Two-electron density-matrix bounds for H₂BGeH₂ with its H1–B–Ge–H3 dihedral at 125°, (7e, 8o)

The model geometry is planar C2v, with these bond lengths in Å: B–Ge 1.98; B–H1, B–H2 1.20; Ge–H3, Ge–H4 1.54. Angles: H1–B–Ge 119°, H3–Ge–B 125°. From there the two halves turn rigidly about B–Ge, until the dihedral H1–B–Ge–H3 is 125°. H is the Coulomb Hamiltonian of 7 electrons in the 8 natural orbitals of a ²B CASSCF/cc-pVDZ solution, with 17 inner orbitals (10 a, 7 b) kept full. This finite model is defined by its integrals in double precision, and its lower bounds say nothing about the continuum.

Orbitals (C2 labels; main atomic weights):
1 (a): σ(B–Ge, Ge–H); Ge 4s 57%, H3/H4 1s 25%
2 (b): σ(Ge–H); H3/H4 1s 56%, Ge 4p 42%
3 (a): σ(B–Ge); Ge 4p 45%, H3/H4 1s 23%, B 2p 22%
4 (b): π(B–Ge); Ge 4p 83%, B 2p 13%
5 (a): σ*(B–Ge, Ge–H); Ge 4s 40%, H3/H4 1s 38%
6 (b): σ*(Ge–H); Ge 4p 45%, H3/H4 1s 33%
7 (a): σ*(B–Ge); Ge 4p 49%, B 2p 15%, non-valence 12%
8 (b): π*(B–Ge); B 2p 39%, Ge 4p 20%, non-valence 32%

The determinant Φ with occupations |22210000⟩ and unpaired spins up lies at −2102.2688 hartree. E is H's lowest doublet eigenvalue, in millihartree (mEh) from there, and −E will be called the correlation energy. How closely does each positivity condition bound E, and what does it forbid?

Energy bounds are rounded outwards (lower ones down, upper ones up). The gaps and percentages that follow come from the printed numbers, and are rounded down where marked ≥.

⟨H⟩ is linear in the one- and two-electron density matrices (the moments), so its minimum under conditions that every state obeys is a lower bound, here certified in interval arithmetic. The minimizing moments are called the optimum. With annihilators a, occupations n = a†a and their total N, ⟨B†B⟩ ≥ 0 for any linear combination B of monomials aa (D), a†a† (Q) or a†a (G). For aaa (T1) or a†aa (T2), the three-electron terms cancel in ⟨B†B + BB†⟩ ≥ 0. With S_z = S = 1/2, the sum rules are ⟨X(N↑ − 4)⟩ = ⟨X(N↓ − 3)⟩ = ⟨XS₊⟩ = 0 for X = 1 or a†a. They fix 6 ↑↑, 12 ↑↓ and 3 ↓↓ electron pairs, and 6, 20 and 10 hole pairs. The 1,524 distinct moments fill blocks of these sizes.
operators | A | B
D, Q, ΔS_z = 0 | 32 | 32
D, Q, ΔS_z = ±1 | 12 | 16
G, ΔS_z = 0 | 64 | 64
G, ΔS_z = ±1 | 32 | 32
T1, ΔS_z = ±1/2 | 112 | 112
T1, ΔS_z = ±3/2 | 28 | 28
T2, ΔS_z = ±1/2 | 368 | 368
T2, ΔS_z = ±3/2 | 112 | 112

H couples Φ by V = 79 mEh to a function with occupations |21111100⟩ that lies Δ = 1130 above it, so those two alone reach about Δ/2 − √(V² + Δ²/4) = −5.5. Full CI (1,176 ²B functions) gives a state Ψ with the leading weights |22210000⟩ 0.950, |21111100⟩ 0.0054, |20212000⟩ 0.0042, |12211000⟩ 0.0035, |22012000⟩ 0.0032, |12111010⟩ 0.0030 and occupations 1.981, 1.967, 1.962, 0.996, 0.040, 0.027, 0.016, 0.011. Ψ proves E ≤ −55.299 and is numerically exact, so a lower bound's gap to that is its own slack. Among cheaper upper bounds, CISD (140 functions) gives −53.2, CISDT (492 functions) gives −54.18 and CISDTQ (919 functions) gives −55.282, with excitations counted by orbital occupations.

In the ladder, Pauli caps each spin orbital at one electron. An eigenvalue is the least value of a condition's mean square over B with coefficients of norm 1, and the last column has those below −10⁻⁵ of the next two conditions, at each optimum.
conditions | E ≥ | gap | gap over −E | seconds | eigenvalues
D | −2094 | 2038.701 | 3687% | 0.9 | Q −2.3, G −8.1
D+Pauli | −1569 | 1513.701 | 2737% | 1 | Q −1.0, G −3.9
DQ | −170.4 | 115.101 | 208% | 1 | G −0.39, T1 −0.16
DG | −71.53 | 16.231 | 29% | 1.3 | Q −0.018, T1 −0.019
DQG | −68.76 | 13.461 | 24% | 1.4 | T1 −0.011, T2 −0.017
DQG+T1 | −59.22 | 3.921 | 7.1% | 2.6 | T2 −0.0034
DQG+T2 | −55.501 | 0.202 | 0.37% | 21 | –
DQG+T1+T2 | −55.501 | 0.202 | 0.37% | 26 | –

D alone lets orbital 1 [σ(B–Ge, Ge–H)] hold 3.25 electrons, and Pauli closes 26% of the D gap.

The D+Pauli optimum violates Q, for example on orbitals 1 [σ(B–Ge, Ge–H)] and 3 [σ(B–Ge)]. Take B₁ = a†₁↑a†₁↓ and B₂ = a†₃↑a†₃↓.
rounded mean of | Ψ | D+Pauli
B₁†B₁ = (1−n₁↑)(1−n₁↓) = 1 − n₁↑ − n₁↓ + n₁↑n₁↓ | 0.002 | 0.043
B₂†B₂ = (1−n₃↑)(1−n₃↓) = 1 − n₃↑ − n₃↓ + n₃↑n₃↓ | 0.010 | 0.042
B₁†B₂ = a₁↓a₁↑a†₃↑a†₃↓ = a†₃↑a†₃↓a₁↓a₁↑ | 0.004 | −0.756
In the last column the cross term's size exceeds the Cauchy–Schwarz limit √(0.043×0.042) = 0.042. For B = B₁ + B₂, ⟨B†B⟩ = 0.043 + 0.042 − 2×0.756 = −1.427, against 0.020 in Ψ. In all, Q closes 92% of the D+Pauli gap. Imposing this 2×2 block alone gives E ≥ −1523, or 3.3% of the gain from Q. All of Q on these 2 orbitals gives E ≥ −1368, or 14% of that gain.

The DQ optimum violates G, for example on orbitals 2 [σ(Ge–H)] and 3 [σ(B–Ge)]. Take B₁ = a†₃↑a₂↓ and B₂ = a†₂↑a₃↓.
rounded mean of | Ψ | DQ
B₁†B₁ = n₂↓(1−n₃↑) = n₂↓ − n₂↓n₃↑ | 0.015 | 0.010
B₂†B₂ = (1−n₂↑)n₃↓ = n₃↓ − n₂↑n₃↓ | 0.012 | −0.003
B₁†B₂ = a†₂↓a₃↑a†₂↑a₃↓ = −a†₂↑a†₂↓a₃↓a₃↑ | −0.005 | −0.027
The last column's −0.003 for B₂ is already impossible, and the cross term makes it worse. For B = B₁ + B₂, ⟨B†B⟩ = 0.010 − 0.003 − 2×0.027 = −0.047, against 0.017 in Ψ. In all, G closes 88% of the DQ gap. Imposing this 2×2 block alone gives E ≥ −169.9, or 0.5% of the gain from G. All of G on these 2 orbitals gives E ≥ −169.3, or 1.1% of that gain.

The DG optimum violates Q, for example on orbitals 2 [σ(Ge–H)], 3 [σ(B–Ge)], 5 [σ*(B–Ge, Ge–H)] and 6 [σ*(Ge–H)]. Take B₁ = a†₆↑a†₆↓, B₂ = a†₅↑a†₅↓, B₃ = a†₂↑a†₂↓ and B₄ = a†₃↑a†₃↓.
rounded mean of | Ψ | DG
B₁†B₁ = (1−n₆↑)(1−n₆↓) = 1 − n₆↑ − n₆↓ + n₆↑n₆↓ | 0.9785 | 0.9770
B₂†B₂ = (1−n₅↑)(1−n₅↓) = 1 − n₅↑ − n₅↓ + n₅↑n₅↓ | 0.9689 | 0.9663
B₃†B₃ = (1−n₂↑)(1−n₂↓) = 1 − n₂↑ − n₂↓ + n₂↑n₂↓ | 0.0096 | 0.0117
B₄†B₄ = (1−n₃↑)(1−n₃↓) = 1 − n₃↑ − n₃↓ + n₃↑n₃↓ | 0.0097 | 0.0077
B₁†B₂ = a₆↓a₆↑a†₅↑a†₅↓ = a†₅↑a†₅↓a₆↓a₆↑ | 0.0064 | 0.0072
B₁†B₃ = a₆↓a₆↑a†₂↑a†₂↓ = a†₂↑a†₂↓a₆↓a₆↑ | −0.0518 | −0.0636
B₁†B₄ = a₆↓a₆↑a†₃↑a†₃↓ = a†₃↑a†₃↓a₆↓a₆↑ | −0.0409 | −0.0466
B₂†B₃ = a₅↓a₅↑a†₂↑a†₂↓ = a†₂↑a†₂↓a₅↓a₅↑ | −0.0647 | −0.0688
B₂†B₄ = a₅↓a₅↑a†₃↑a†₃↓ = a†₃↑a†₃↓a₅↓a₅↑ | −0.0560 | −0.0640
B₃†B₄ = a₂↓a₂↑a†₃↑a†₃↓ = a†₃↑a†₃↓a₂↓a₂↑ | 0.0054 | −0.0002
For B = B₁ + B₂ + 6B₃ + 7B₄, the last column gives ⟨B†B⟩ = 0.9770 + 0.9663 + 36×0.0117 + 49×0.0077 + 2×0.0072 − 12×0.0636 − 14×0.0466 − 12×0.0688 − 14×0.0640 − 84×0.0002 = −0.3978, against 0.4801 in Ψ. In all, Q closes 17% of the DG gap. Imposing this 4×4 block alone gives E ≥ −71.48, or 1.8% of the gain from Q. All of Q on these 4 orbitals gives E ≥ −71.48, or 1.8% of that gain.

The DQG optimum violates T1, for example on orbitals 1 [σ(B–Ge, Ge–H)], 2 [σ(Ge–H)], 3 [σ(B–Ge)] and 5 [σ*(B–Ge, Ge–H)]. Take B₁ = a₂↓a₂↑a₁↓, B₂ = a₃↓a₃↑a₁↓ and B₃ = a₅↓a₅↑a₁↓ (braces are anticommutators).
rounded mean of | Ψ | DQG
{B₁†, B₁} = n₁↓n₂↑n₂↓ + (1−n₁↓)(1−n₂↑)(1−n₂↓) = 1 − n₁↓ − n₂↑ − n₂↓ + n₁↓n₂↑ + n₁↓n₂↓ + n₂↑n₂↓ | 0.967 | 0.976
{B₂†, B₂} = n₁↓n₃↑n₃↓ + (1−n₁↓)(1−n₃↑)(1−n₃↓) | 0.964 | 0.971
{B₃†, B₃} = n₁↓n₅↑n₅↓ + (1−n₁↓)(1−n₅↑)(1−n₅↓) | 0.011 | 0.006
{B₁†, B₂} = [n₁↓ + (1−n₁↓)]a†₂↑a†₂↓a₃↓a₃↑ = a†₂↑a†₂↓a₃↓a₃↑ | 0.005 | 0.007
{B₁†, B₃} = [n₁↓ + (1−n₁↓)]a†₂↑a†₂↓a₅↓a₅↑ = a†₂↑a†₂↓a₅↓a₅↑ | −0.065 | −0.077
{B₂†, B₃} = [n₁↓ + (1−n₁↓)]a†₃↑a†₃↓a₅↓a₅↑ = a†₃↑a†₃↓a₅↓a₅↑ | −0.056 | −0.073
For B = B₁ + B₂ + 10B₃, the last column gives ⟨B†B + BB†⟩ = 0.976 + 0.971 + 100×0.006 + 2×0.007 − 20×0.077 − 20×0.073 = −0.439, against 0.621 in Ψ. In all, T1 closes 71% of the DQG gap. Imposing this 3×3 block alone gives E ≥ −68.62, or 1.5% of the gain from T1. All of T1 on these 4 orbitals gives E ≥ −68.59, or 1.8% of that gain.

The DQG optimum violates T2, for example on orbitals 1 [σ(B–Ge, Ge–H)], 4 [π(B–Ge)], 5 [σ*(B–Ge, Ge–H)] and 6 [σ*(Ge–H)]. Take B₁ = a†₄↑a₆↓a₁↓ and B₂ = a†₁↑a₅↓a₁↓.
rounded mean of | Ψ | DQG
{B₁†, B₁} = n₁↓(1−n₄↑)n₆↓ + (1−n₁↓)n₄↑(1−n₆↓) = n₄↑ − n₁↓n₄↑ + n₁↓n₆↓ − n₄↑n₆↓ | 0.0069 | 0.0025
{B₂†, B₂} = (1−n₁↑)n₁↓n₅↓ + n₁↑(1−n₁↓)(1−n₅↓) | 0.0074 | 0.0003
{B₁†, B₂} = −[n₁↓ + (1−n₁↓)]a†₁↑a†₆↓a₅↓a₄↑ = −a†₁↑a†₆↓a₅↓a₄↑ | 0.0009 | 0.0022
In the last column the cross term's size exceeds the Cauchy–Schwarz limit √(0.0025×0.0003) = 0.0009. For B = B₁ − B₂, ⟨B†B + BB†⟩ = 0.0025 + 0.0003 − 2×0.0022 = −0.0016, against 0.0125 in Ψ. In all, T2 closes 98% of the DQG gap. Imposing this 2×2 block alone gains next to nothing. All of T2 on these 4 orbitals gives E ≥ −68.53, or 1.7% of the gain from T2.

T2 closes 95% of the DQG+T1 gap. Its eigenvalue −0.0034 at that optimum belongs to B = 0.29 a†₁↓a₃↓a₃↑ + 0.27 a†₁↓a₂↓a₂↑ + 0.24 a†₄↓a₅↓a₄↑ + 0.20 a†₆↑a₈↑a₃↑ − 0.20 a†₅↑a₆↑a₂↑ + …

The optima's moments, here and above, are uncertified. In this selection, n with no arrow counts both spins, and S is an orbital's spin.
rounded mean of | Ψ | DQG+T1+T2 | DQG+T1 | DQG | DQ
n₁ | 1.981 | 1.981 | 1.978 | 1.971 | 1.892
n₂ | 1.967 | 1.967 | 1.963 | 1.959 | 1.842
n₃ | 1.962 | 1.962 | 1.958 | 1.956 | 1.803
n₄ | 0.996 | 0.996 | 0.997 | 0.996 | 1.038
n₅ | 0.040 | 0.040 | 0.043 | 0.045 | 0.148
n₆ | 0.027 | 0.027 | 0.031 | 0.035 | 0.108
n₇ | 0.016 | 0.016 | 0.017 | 0.022 | 0.079
n₈ | 0.011 | 0.011 | 0.013 | 0.016 | 0.089
a†₅↑a†₅↓a₂↓a₂↑ | −0.065 | −0.065 | −0.065 | −0.077 | −0.127
a†₅↑a†₅↓a₃↓a₃↑ | −0.056 | −0.056 | −0.058 | −0.073 | −0.146
a†₆↑a†₆↓a₂↓a₂↑ | −0.052 | −0.052 | −0.055 | −0.055 | −0.122
S₅·S₆ | −0.006 | −0.006 | −0.006 | −0.006 | −0.023
S₂·S₃ | −0.005 | −0.005 | −0.004 | −0.005 | −0.019

So −55.501 ≤ E ≤ −55.299. CISD provably holds at least 53.2/68.76 ≥ 77.3% of the correlation energy by DQG, and 53.2/55.501 ≥ 95.8% by DQG+T1+T2.